A parabolic quantum dot with Rashba coupling in a magnetic field

An electron in the continuum plane has H = ½π² + ½r² + 2(σ_xπ_y − σ_yπ_x) − 0.25σ_z, with π = p + 0.75(−y, x) for a field B = 1.5, Pauli matrices σ and ħ = m = e = 1. Enclose E, the second level with J = L_z + σ_z/2 = −1/2.

Bounds, including intermediate ones, are rounded outwards (lower ones down, upper ones up). Relative gaps come from the printed numbers.

The Fock–Darwin frequencies are Ω = √(1 + 0.5625) = 1.25 and Ω ± B/2 = 2 and 0.5. With n₊ and n₋ circular quanta, L_z = n₊ − n₋ and the energy is 1.25 + 2n₊ + ½n₋ − 0.25σ_z. The coupling raises n₊ while turning ↑ to ↓, with the squared element (2·2)²(n₊ + 1)/1.25 = 12.8(n₊ + 1), and raises n₋ while turning ↓ to ↑, with 0.8(n₋ + 1). The sector is a chain with energies aᵢ and bonds bᵢ from i to i + 1:
i | n₊, n₋, spin | aᵢ | bᵢ²
0 | 0, 0, ↓ | 1.5 | 0.8
1 | 0, 1, ↑ | 1.5 | 12.8
2 | 1, 1, ↓ | 4 | 1.6
3 | 1, 2, ↑ | 4 | 25.6
4 | 2, 2, ↓ | 6.5 | 2.4
5 | 2, 3, ↑ | 6.5 | 38.4
6 | 3, 3, ↓ | 9 | 3.2
7 | 3, 4, ↑ | 9 | 51.2
8 | 4, 4, ↓ | 11.5 | 4
9 | 4, 5, ↑ | 11.5 | 64
10 | 5, 5, ↓ | 14 | 4.8
11 | 5, 6, ↑ | 14 | 76.8
12 | 6, 6, ↓ | 16.5 | 5.6
13 | 6, 7, ↑ | 16.5 | 89.6

Cutting the chain gives upper bounds. For lower bounds, Cauchy–Schwarz trades each bond b of the tail for shifts −w and −b²/w of its two sites. If the tail then stays above ε, there are at most as many levels below ε as negative pivots dᵢ = aᵢ − ε − bᵢ²/dᵢ₊₁.

Keep 6 sites, with w alternating between 5.2 and 0.78 from b₅ on. Site 6 becomes 9 − 0.78 − 38.4/5.2 ≥ 0.83, and site 7 becomes 9 − 5.2 − 3.2/0.78 ≥ −0.31. Every two sites these rise by 0.038 and 1.5. At ε = −0.37:
  d₅ = 6.87 − 5.2 ≈ 1.67
  d₄ = 6.87 − 2.4/1.67 ≈ 5.432874
  d₃ = 4.37 − 25.6/5.432874 ≈ −0.34205
  d₂ = 4.37 + 1.6/0.34205 ≈ 9.048
  d₁ = 1.87 − 12.8/9.048 ≈ 0.455
  d₀ = 1.87 − 0.8/0.455 ≈ 0.11
With one negative pivot, E ≥ −0.37. The plain cut at ε = 0.00 has
  d₅ = 6.5
  d₄ = 6.5 − 2.4/6.50 ≈ 6.130769
  d₃ = 4 − 25.6/6.130769 ≈ −0.175659
  d₂ = 4 + 1.6/0.175659 ≈ 13.1086
  d₁ = 1.5 − 12.8/13.1086 ≈ 0.5235
  d₀ = 1.5 − 0.8/0.5235 ≈ −0.028
With two negative pivots, E ≤ 0.00.

Keep 12 sites, with w alternating between 5.2 and 0.49 from b₁₁ on. Site 12 becomes 16.5 − 0.49 − 76.8/5.2 ≥ 1.240769, and site 13 becomes 16.5 − 5.2 − 5.6/0.49 ≥ −0.128572. Every two sites these rise by 0.038 and 0.87. At ε = −0.238074:
  d₁₁ = 14.238074 − 5.2 ≈ 9.038074
  d₁₀ = 14.238074 − 4.8/9.038074 ≈ 13.7069874
  d₉ = 11.738074 − 64/13.7069874 ≈ 7.0689226
  d₈ = 11.738074 − 4/7.0689226 ≈ 11.1722169
  d₇ = 9.238074 − 51.2/11.1722169 ≈ 4.65527719
  d₆ = 9.238074 − 3.2/4.65527719 ≈ 8.55068206
  d₅ = 6.738074 − 38.4/8.55068206 ≈ 2.24720418
  d₄ = 6.738074 − 2.4/2.24720418 ≈ 5.67008026
  d₃ = 4.238074 − 25.6/5.67008026 ≈ −0.276853272
  d₂ = 4.238074 + 1.6/0.276853272 ≈ 10.0173086
  d₁ = 1.738074 − 12.8/10.0173086 ≈ 0.4602857
  d₀ = 1.738074 − 0.8/0.4602857 ≈ 0.000023
With one negative pivot, E ≥ −0.238074. The plain cut at ε = −0.238052 has
  d₁₁ = 14.238052
  d₁₀ = 14.238052 − 4.8/14.238052 ≈ 13.90092723
  d₉ = 11.738052 − 64/13.90092723 ≈ 7.13404257
  d₈ = 11.738052 − 4/7.13404257 ≈ 11.17736008
  d₇ = 9.238052 − 51.2/11.17736008 ≈ 4.65736393
  d₆ = 9.238052 − 3.2/4.65736393 ≈ 8.55096805
  d₅ = 6.738052 − 38.4/8.55096805 ≈ 2.24733238
  d₄ = 6.738052 − 2.4/2.24733238 ≈ 5.67011918
  d₃ = 4.238052 − 25.6/5.67011918 ≈ −0.27684428
  d₂ = 4.238052 + 1.6/0.27684428 ≈ 10.0174743
  d₁ = 1.738052 − 12.8/10.0174743 ≈ 0.46028481
  d₀ = 1.738052 − 0.8/0.46028481 ≈ −0.0000023
With two negative pivots, E ≤ −0.238052.

In exact arithmetic, with gaps relative to the oscillator energy 1.25:
sites | first w | lower | upper | relative gap | seconds
2 | 5.2 | −1.8 | 2.4 | 3.4 | 0.03
3 | 3.2 | −1.8 | 1.7 | 2.8 | 0.03
4 | 5.2 | −0.7 | 1.7 | 1.9 | 0.04
5 | 1.5 | −0.39 | 0.12 | 0.41 | 0.04
6 | 5.2 | −0.37 | 0.00 | 0.30 | 0.04
8 | 5.2 | −0.246 | −0.216 | 0.024 | 0.04
10 | 5.2 | −0.2383 | −0.2371 | 9.6e-4 | 0.04
12 | 5.2 | −0.238074 | −0.238052 | 1.8e-5 | 0.04
15 | 0.46 | −0.2380702448 | −0.2380702372 | 6.1e-9 | 0.05

The eigenstate's weights on sites 0 to 11 are about 0.0338, 0.1278, 0.0163, 0.3402, 0.2709, 0.1288, 0.0676, 0.0100, 0.0041, 3.3e-4, 1.1e-4 and 5.9e-6 (uncertified). They give ⟨σ_z⟩ ≈ 0.214.

The lowest level at six values of J:
J | without the coupling | lower | upper
3/2 | 3 | −1.10209 | −1.10208
1/2 | 1 | −1.70513 | −1.70512
−1/2 | 1.5 | −1.48932 | −1.48931
−3/2 | 2 | −1.22586 | −1.22585
−5/2 | 2.5 | −0.93334 | −0.93333
−7/2 | 3 | −0.62062 | −0.62061
Of these, J = 1/2 is the lowest.